The order of the low levels of HeH₅⁵⁺ (regular hexagon, R = 2 bohr)

Two electrons move in the continuum around fixed nuclei: He, H(1), H(2), H(3), H(4) and H(5) go round a regular hexagon of side R, where R = 2. In atomic units Ĥ = h₁ + h₂ + 1/r₁₂, with h = −∇²/2 − 2/r_He − 1/r_H(1) − 1/r_H(2) − 1/r_H(3) − 1/r_H(4) − 1/r_H(5). Energies omit the nuclear repulsion, 4·1/2 + 2·2/2 + 4·1/3.464 + 2·2/3.464 + 2·1/4 + 2/4 ≈ 7.309. The point group is C2v, with He at (0, 0, 1.71), H(1) at (0, 1.73, 0.71), H(2) at (0, 1.73, −1.29) and H(3) at (0, 0, −2.29) and the others placed by symmetry. Levels are numbered 1¹A₁, 2¹A₁, … in each sector. How much of their order can be proved?

Bounds are rounded outwards (lower ones down, upper ones up). Gaps come from the printed numbers.

The states of h below −1.21 are counted by the eigenvalues above 1 of its Birman–Schwinger kernel. Expanding that in 1710 Sturmians, with a bound on the rest, shows that eigenvalue number 24 is at most 0.992, so there are only 23: 10×a₁ + 6×b₂ + 5×b₁ + 2×a₂. Gaussian orbitals |i⟩ approximate those, and 2×a₁ more allow for correlation. Bounds on their residuals prove h ≥ Σ eᵢ|i⟩⟨i| − 1.21(1 − P), where P projects on all 25. These are the main ones used below, with their radius about the centre of charge, their mean inverse distance from each kind of centre (which shows where they sit) and their e:

orbital | √⟨r²⟩ | ⟨1/r_He⟩ | ⟨1/r_H(1)⟩ | ⟨1/r_H(2)⟩ | ⟨1/r_H(3)⟩ | e
1a₁ | 1.81 | 1.93 | 0.53 | 0.30 | 0.26 | −3.869
2a₁ | 1.94 | 0.49 | 0.49 | 0.58 | 0.59 | −2.931
1b₂ | 2.07 | 0.48 | 0.71 | 0.49 | 0.34 | −2.786
3a₁ | 2.26 | 0.51 | 0.56 | 0.45 | 0.74 | −2.492
2b₂ | 2.4 | 0.41 | 0.48 | 0.66 | 0.44 | −2.314
1b₁ | 2.2 | 0.55 | 0.44 | 0.35 | 0.32 | −2.193
4a₁ | 2.4 | 0.50 | 0.49 | 0.45 | 0.35 | −2.078
5a₁ | 2.7 | 0.40 | 0.43 | 0.56 | 0.71 | −1.933

Without repulsion a configuration has its bare energy, the sum of its e. A state with an electron outside P is only known to lie above −3.869 − 1.21 = −5.079, a ceiling on every bound from these orbitals. Bazley's projection restores part of the repulsion: by Cauchy–Schwarz, 1/r₁₂ is at least the operator that is (Q r₁₂ Q)⁻¹ on a set Q of configurations and 0 elsewhere, so that replacement lowers every level. Here Q holds all 625 products, and the true Ĥ in the same space gives upper bounds (39 s). Each gap is relative to the level's distance below the one-electron ion at −3.863.

level | leading configuration (uncertified) | its bare energy | lower | upper | gap
1¹A₁ | (1a₁)² 79% | −3.869 − 3.869 = −7.738 | −6.823 | −6.703 | 4.2%
1³A₁ | 1a₁ 2a₁ 95% | −3.869 − 2.931 = −6.800 | −6.439 | −6.421 | 0.70%
2¹A₁ | 1a₁ 2a₁ 68% | −3.869 − 2.931 = −6.800 | −6.381 | −6.330 | 2.1%
1³B₂ | 1a₁ 1b₂ 94% | −3.869 − 2.786 = −6.655 | −6.242 | −6.219 | 0.98%
1¹B₂ | 1a₁ 1b₂ 89% | −3.869 − 2.786 = −6.655 | −6.214 | −6.185 | 1.2%
2³A₁ | 1a₁ 3a₁ 92% | −3.869 − 2.492 = −6.361 | −5.980 | −5.949 | 1.5%
3¹A₁ | 1a₁ 3a₁ 67% | −3.869 − 2.492 = −6.361 | −5.910 | −5.833 | 3.9%
2³B₂ | 1a₁ 2b₂ 93% | −3.869 − 2.314 = −6.183 | −5.812 | −5.780 | 1.7%
2¹B₂ | 1a₁ 2b₂ 85% | −3.869 − 2.314 = −6.183 | −5.778 | −5.727 | 2.7%
1³B₁ | 1a₁ 1b₁ 89% | −3.869 − 2.193 = −6.062 | −5.629 | −5.606 | 1.3%
1¹B₁ | 1a₁ 1b₁ 80% | −3.869 − 2.193 = −6.062 | −5.604 | −5.575 | 1.7%
3³A₁ | 1a₁ 4a₁ 83% | −3.869 − 2.078 = −5.947 | −5.545 | −5.518 | 1.6%
4¹A₁ | 1a₁ 4a₁ 83% | −3.869 − 2.078 = −5.947 | −5.506 | −5.464 | 2.6%
4³A₁ | 1a₁ 5a₁ 85% | −3.869 − 1.933 = −5.802 | −5.470 | −5.426 | 2.8%
5¹A₁ | (2a₁)² 50% | −2.931 − 2.931 = −5.862 | −5.461 | −5.416 | 2.9%

The same calculation puts every other level at −5.412 or above, so exactly 8·1 + 7·3 = 29 states lie lower, counting each level's spin and spatial degeneracy. The proved order is 1¹A₁ < 1³A₁ < 2¹A₁ < 1³B₂ < 1¹B₂ < 2³A₁ < 3¹A₁ < 2³B₂ < 2¹B₂ < 1³B₁ < 1¹B₁ < 3³A₁ < {4¹A₁, 4³A₁, 5¹A₁}, with chains of overlapping enclosures in braces. Within braces, 4¹A₁ lies below 5¹A₁.

Separate Temple–Lehmann bounds with correlated Gaussians narrow 1¹A₁ to [−6.724404, −6.724121], 1³A₁ to [−6.422996, −6.422597] and 1³B₂ to [−6.221242, −6.220858].

Where one configuration makes up at least half of both a triplet and a singlet of the same symmetry, the best of these enclosures test Hund's rule. The means are those of the pure configuration in each spin:

configuration | levels | ⟨r₁₂⟩ | ⟨1/r₁₂⟩ | singlet − triplet | lower level
1a₁ 2a₁ | 1³A₁, 2¹A₁ | 2.89, 2.75 | 0.394, 0.493 | [0.041597, 0.092996] | triplet
1a₁ 1b₂ | 1³B₂, 1¹B₂ | 2.53, 2.36 | 0.454, 0.525 | [0.006858, 0.036242] | triplet
1a₁ 3a₁ | 2³A₁, 3¹A₁ | 2.99, 2.92 | 0.403, 0.499 | [0.039, 0.147] | triplet
1a₁ 2b₂ | 2³B₂, 2¹B₂ | 3.07, 2.99 | 0.389, 0.440 | [0.002, 0.085] | triplet
1a₁ 1b₁ | 1³B₁, 1¹B₁ | 2.38, 2.22 | 0.497, 0.581 | [0.002, 0.054] | triplet
1a₁ 4a₁ | 3³A₁, 4¹A₁ | 2.64, 2.54 | 0.459, 0.529 | [0.012, 0.081] | triplet